Bottom of the lowest band, from local energies, in a hexagonal lattice with plane group p3

A particle in the infinite continuum has H = −∇² + V, where

V = 0.4 C₁ + 0.3 C₂ − 0.2 C₃
C₁ = cos x + cos y + cos(x − y)
C₂ = sin(2x − y) − sin(x − 2y) − sin(x + y)
C₃ = sin 2x − sin 2y − sin(2x − 2y)

The coordinates are the phases bᵢ·r of the cell's reciprocal basis, so ∇² = ∂x² + ∂x∂y + ∂y², with energies in units of ħ²b₁²/2m. Reciprocal vectors G = (h, j) have integer entries, and |G|² = h² + hj + j². Bound the least energy E₀, which is measured from V's mean.

Bounds are rounded outwards (lower ones down, upper ones up). Percentages come from the printed numbers.

Term by term V ≥ −(0.4×3 + 0.3×3 + 0.2×3) = −2.7, and subdividing the cell proves V ≥ v = −1.12. To improve on E₀ ≥ −1.12, write H = (∇ + ∇S)†·(∇ + ∇S) + ε, with S real and periodic. Here ε = V + ∇²S − |∇S|² is the local energy of exp(−S). The first term is nonnegative and annihilates exp(−S), so min ε ≤ E₀ ≤ max ε (Barta).

Build S from C₁, C₂ and C₃. Each symmetrized wave C below has −∇²C = tC, so its coefficient in ∇Cᵢ·∇Cⱼ is that in CᵢCⱼ times (tᵢ + tⱼ − t)/2.

wave | t | size at most
C₁ | 1 | 3
C₂ | 3 | 3
C₃ | 4 | 3
C₄ = sin x − sin y − sin(x − y) | 1 | 3
C₅ = cos(2x − y) + cos(x − 2y) + cos(x + y) | 3 | 3
C₆ = cos 2x + cos 2y + cos(2x − 2y) | 4 | 3
C₇ = cos(3x − y) + cos(2x − 3y) + cos(x + 2y) | 7 | 3
C₈ = sin(3x − y) − sin(2x − 3y) − sin(x + 2y) | 7 | 3
C₉ = cos(3x − 2y) + cos(2x + y) + cos(x − 3y) | 7 | 3
C₁₀ = sin(3x − 2y) − sin(2x + y) − sin(x − 3y) | 7 | 3
C₁₁ = cos 3x + cos 3y + cos(3x − 3y) | 9 | 3
C₁₂ = sin 3x − sin 3y − sin(3x − 3y) | 9 | 3
C₁₃ = cos(4x − 2y) + cos(2x − 4y) + cos(2x + 2y) | 12 | 3
C₁₄ = cos(4x − y) + cos(3x − 4y) + cos(x + 3y) | 13 | 3
C₁₅ = cos(4x − 3y) + cos(3x + y) + cos(x − 4y) | 13 | 3
C₁₆ = cos 4x + cos 4y + cos(4x − 4y) | 16 | 3

C₁² = 3/2 + C₁ + C₅ + (1/2) C₆, so |∇C₁|² = 3/2 + (1/2) C₁ − (1/2) C₅ − (1/2) C₆
C₁C₂ = (1/2) C₈ + (1/2) C₁₀, so ∇C₁·∇C₂ = −(3/4) C₈ − (3/4) C₁₀
C₁C₃ = (1/2) C₄ + (1/2) C₈ − (1/2) C₁₀ + (1/2) C₁₂, so ∇C₁·∇C₃ = C₄ − (1/2) C₈ + (1/2) C₁₀ − C₁₂
C₂² = 3/2 − C₅ + C₁₁ − (1/2) C₁₃, so |∇C₂|² = 9/2 − (3/2) C₅ − (3/2) C₁₁ + (3/2) C₁₃
C₂C₃ = −(1/2) C₇ + (1/2) C₉ − (1/2) C₁₄ + (1/2) C₁₅, so ∇C₂·∇C₃ = (3/2) C₁₄ − (3/2) C₁₅
C₃² = 3/2 − C₆ + C₁₃ − (1/2) C₁₆, so |∇C₃|² = 6 − 2 C₆ − 2 C₁₃ + 2 C₁₆

For S = s₁C₁ + s₂C₂ + s₃C₃, ε has mean −1.5 s₁² − 4.5 s₂² − 6 s₃², and its terms include C₁ times 0.4 − s₁ − 0.5 s₁², C₂ times 0.3 − 3 s₂ and C₃ times −0.2 − 4 s₃.

The coefficients 0.4, 0.1 and −0.05 would make ∇²S cancel V. Tuned for a term-by-term estimate, S = 0.25 C₁ + 0.1 C₂ − 0.05 C₃ gives
ε = −0.15375 + 0.11875 C₁ + 0.025 C₄ + 0.04625 C₅ + 0.03625 C₆ + 0.025 C₈ + 0.05 C₁₀ + 0.015 C₁₁ − 0.025 C₁₂ − 0.01 C₁₃ + 0.015 C₁₄ − 0.015 C₁₅ − 0.005 C₁₆.
The waves add up to at most 1.1588 in size, so E₀ ≥ −1.313, which is no better than v.

Tuned for the true minimum, S = 0.24 C₁ + 0.078 C₂ − 0.042 C₃ gives
ε = −0.124362 + 0.1312 C₁ + 0.066 C₂ − 0.032 C₃ + 0.02016 C₄ + 0.037926 C₅ + 0.032328 C₆ + 0.018 C₈ + 0.03816 C₁₀ + 0.009126 C₁₁ − 0.02016 C₁₂ − 0.005598 C₁₃ + 0.009828 C₁₄ − 0.009828 C₁₅ − 0.003528 C₁₆.
At (π, π/2), ε ≈ −0.345, and subdivision proves −0.354 ≤ ε ≤ 0.49 everywhere.

Since min ε is concave in S, it can be maximized numerically, and then proved by subdivision. The listed waves join S in order of their terms' sizes in the last ε above. The shortfall is measured from the upper end of −0.21335 ≤ E₀ ≤ −0.21334, which Ritz's method and a Schur complement give in 445 fully symmetric functions (the ground state is positive, so it has that symmetry).

waves in S | rounded coefficients of C₁, C₂, C₃ | E₀ ≥ | relative shortfall | time
C₁, C₂ and C₃ | 0.25, 0.079, −0.042 | −0.352 | 65% | 52 ms
+ C₅, C₁₀ | 0.25, 0.085, −0.040 | −0.324 | 52% | 22 ms
+ C₄, C₆, C₁₂ | 0.28, 0.090, −0.042 | −0.280 | 31% | 54 ms
+ C₇, C₈, C₉, C₁₁, C₁₃, C₁₄, C₁₅, C₁₆ | 0.30, 0.094, −0.045 | −0.227 | 6.4% | 0.1 s
+ 16 more from the previous row's ε | 0.30, 0.095, −0.045 | −0.2201 | 3.2% | 0.3 s

Add one wave to C₁, C₂ and C₃ and optimize again, for six of the 13 others. C₄ with a rounded coefficient of 0.043 gives E₀ ≥ −0.311 (removing 30% of the shortfall), C₅ with −0.012 gives −0.345 (5.0%), C₆ with 0.0082 gives −0.327 (18%), C₈ with 0.0041 gives −0.343 (6.5%), C₁₀ with 0.0034 gives −0.339 (9.4%) and C₁₂ with −0.0019 gives −0.340 (8.7%).

Second-order perturbation theory gives −0.4²×(3/2)/1 − 0.3²×(3/2)/3 − 0.2²×(3/2)/4 ≈ −0.3000, which is provably too low, by about 41% of |E₀|.